Seven quantum particles joined as a network of 13 bonds: bounds from springs

Seven distinguishable particles of mass 1 move in the one-dimensional continuum at zero total momentum. They are bonded along 12, 13, 14, 15, 16, 17, 23, 24, 25, 35, 36, 46, 47, and H = Σpᵢ²/2mᵢ + Σ_bonds v(r), with ħ = 1. Bound the ground-state energy E for v = √r and v = r⁴.

Bounds are rounded outwards (lower ones down, upper ones up), and the constants in their formulas in the safe direction. Percentages come from the printed numbers.

If the kinetic energy is at least Σap², with each p conjugate to its bond, then E is at least the sum of the lowest levels e(a) of ap² + v. The naive split divides each particle's 1/2m equally among its bonds. Any springs kr²/2 on the bonds give a split that wastes nothing: if their ground state has ⟨r²⟩ = (1/2)D on a bond, then a = kD²/2 and p = Σₗ⟨rₗ·r⟩pₗ/⟨r²⟩ (optimized Hall–Post). In the tables D, a and e are rounded down in turn, and sums count each bond of a row. For k = 1 the normal modes' z = ω² solve (z − 4)(z − 7)(z⁴ − 15z³ + 79z² − 171z + 128) = 0, and are 1.72, 2.68, 4, 4.70, 5.89, 7, so Σω = ΣD ≈ 12.19.
bonds | naive a | D | a
12 | 1/12 + 1/8 = 5/24 | 0.84337 | 0.35563
13 | 1/12 + 1/8 = 5/24 | 0.84671 | 0.35845
14 | 1/12 + 1/8 = 5/24 | 0.84337 | 0.35563
15 | 1/12 + 1/6 = 1/4 | 0.91835 | 0.42168
16 | 1/12 + 1/6 = 1/4 | 0.90975 | 0.41382
17 | 1/12 + 1/4 = 1/3 | 1.02991 | 0.53035
23 | 1/8 + 1/8 = 1/4 | 0.91026 | 0.41428
24 | 1/8 + 1/8 = 1/4 | 0.94300 | 0.44462
25 | 1/8 + 1/6 = 7/24 | 0.95917 | 0.46000
35 | 1/8 + 1/6 = 7/24 | 0.96059 | 0.46136
36 | 1/8 + 1/6 = 7/24 | 0.98332 | 0.48345
46 | 1/8 + 1/6 = 7/24 | 0.98190 | 0.48206
47 | 1/8 + 1/4 = 3/8 | 1.06214 | 0.56407

For v = √r, scaling gives e(a) ≥ 1.05961 a^(1/5). The best springs obey k ∝ 1/D^(3/4), solved by iteration (0.05 s) and rounded.
bond | naive e | e at k = 1 | tuned k | D | a | e
12 | 0.774 | 0.86167 | 1 | 0.86411 | 0.37334 | 0.87009
13 | 0.774 | 0.86304 | 0.99 | 0.87099 | 0.37551 | 0.87110
14 | 0.774 | 0.86167 | 0.99 | 0.87645 | 0.38024 | 0.87328
15 | 0.803 | 0.89154 | 0.93 | 0.95496 | 0.42405 | 0.89254
16 | 0.803 | 0.88819 | 0.93 | 0.95084 | 0.42040 | 0.89100
17 | 0.850 | 0.93338 | 0.82 | 1.12336 | 0.51739 | 0.92877
23 | 0.803 | 0.88839 | 0.94 | 0.94247 | 0.41747 | 0.88975
24 | 0.803 | 0.90103 | 0.91 | 0.98333 | 0.43995 | 0.89913
25 | 0.828 | 0.90718 | 0.89 | 1.00453 | 0.44904 | 0.90282
35 | 0.828 | 0.90772 | 0.89 | 1.00761 | 0.45179 | 0.90392
36 | 0.828 | 0.91625 | 0.87 | 1.03731 | 0.46806 | 0.91034
46 | 0.828 | 0.91572 | 0.87 | 1.03992 | 0.47042 | 0.91126
47 | 0.870 | 0.94495 | 0.8 | 1.16655 | 0.54433 | 0.93824
Summing over bonds gives E ≥ 10.566 (naive), 11.68073 (k = 1) and 11.68224 (tuned k). Parabolas α + 0.903 kr²/2 that touch v lie above it, so envelope theory gives Σα + (1/2)Σω ≤ 8.271 + 5.800 × √0.903, and E ≤ 13.783. A Gaussian with variances sD has ⟨H⟩ ≤ 1.4500/s + 10.644 s^(1/4), so E ≤ 11.784 at s = 0.615. Write it as exp(−ρ²/4s). Any function of this hyperradius ρ sees at most −0.96667∇² + 7.0221 √ρ in 6 dimensions, the operator that reproduces those terms, so E ≤ 11.754.
Thus 11.68224 ≤ E ≤ 11.754. Relative to the best upper bound, the three splits fall short by 10%, 0.62% and 0.61%, and the envelope misses by 17%. Tuning the springs closes 2% of the gap left at k = 1.

For v = r⁴, scaling gives e(a) ≥ 1.06036 a^(2/3). The best springs obey k ∝ D, solved by iteration (0.06 s) and rounded.
bond | naive e | e at k = 1 | tuned k | D | a | e
12 | 0.3726 | 0.53225 | 0.84 | 0.90037 | 0.34047 | 0.51701
13 | 0.3726 | 0.53506 | 0.84 | 0.90215 | 0.34182 | 0.51838
14 | 0.3726 | 0.53225 | 0.83 | 0.89257 | 0.33062 | 0.50699
15 | 0.4208 | 0.59626 | 0.9 | 0.96795 | 0.42161 | 0.59620
16 | 0.4208 | 0.58883 | 0.89 | 0.95683 | 0.40740 | 0.58272
17 | 0.5097 | 0.69474 | 0.98 | 1.05099 | 0.54124 | 0.70422
23 | 0.4208 | 0.58927 | 0.89 | 0.96211 | 0.41191 | 0.58702
24 | 0.4208 | 0.61770 | 0.92 | 0.99059 | 0.45138 | 0.62394
25 | 0.4663 | 0.63186 | 0.93 | 1.00403 | 0.46875 | 0.63985
35 | 0.4663 | 0.63311 | 0.93 | 1.00465 | 0.46933 | 0.64038
36 | 0.4663 | 0.65316 | 0.95 | 1.02354 | 0.49762 | 0.66586
46 | 0.4663 | 0.65190 | 0.95 | 1.01930 | 0.49351 | 0.66219
47 | 0.5514 | 0.72389 | 1 | 1.07681 | 0.57975 | 0.73724
Summing over bonds gives E ≥ 5.7273 (naive), 7.98028 (k = 1) and 7.98200 (tuned k). Parabolas α + 1.67 kr²/2 that touch v lie below it, so envelope theory gives Σα + (1/2)Σω ≥ −1.8888 + 5.8304 × √1.67, and E ≥ 5.6457. A Gaussian with variances sD has ⟨H⟩ ≤ 1.4577/s + 37.647 s², so E ≤ 8.1432 at s = 0.269. Functions of its hyperradius see at most −0.97180∇² + 0.78432 ρ⁴ in 6 dimensions, so E ≤ 8.0781.
Thus 7.98200 ≤ E ≤ 8.0781. Relative to the best upper bound, the three splits fall short by 29%, 1.2% and 1.2%, and the envelope misses by 30%. Tuning the springs closes 2% of the gap left at k = 1.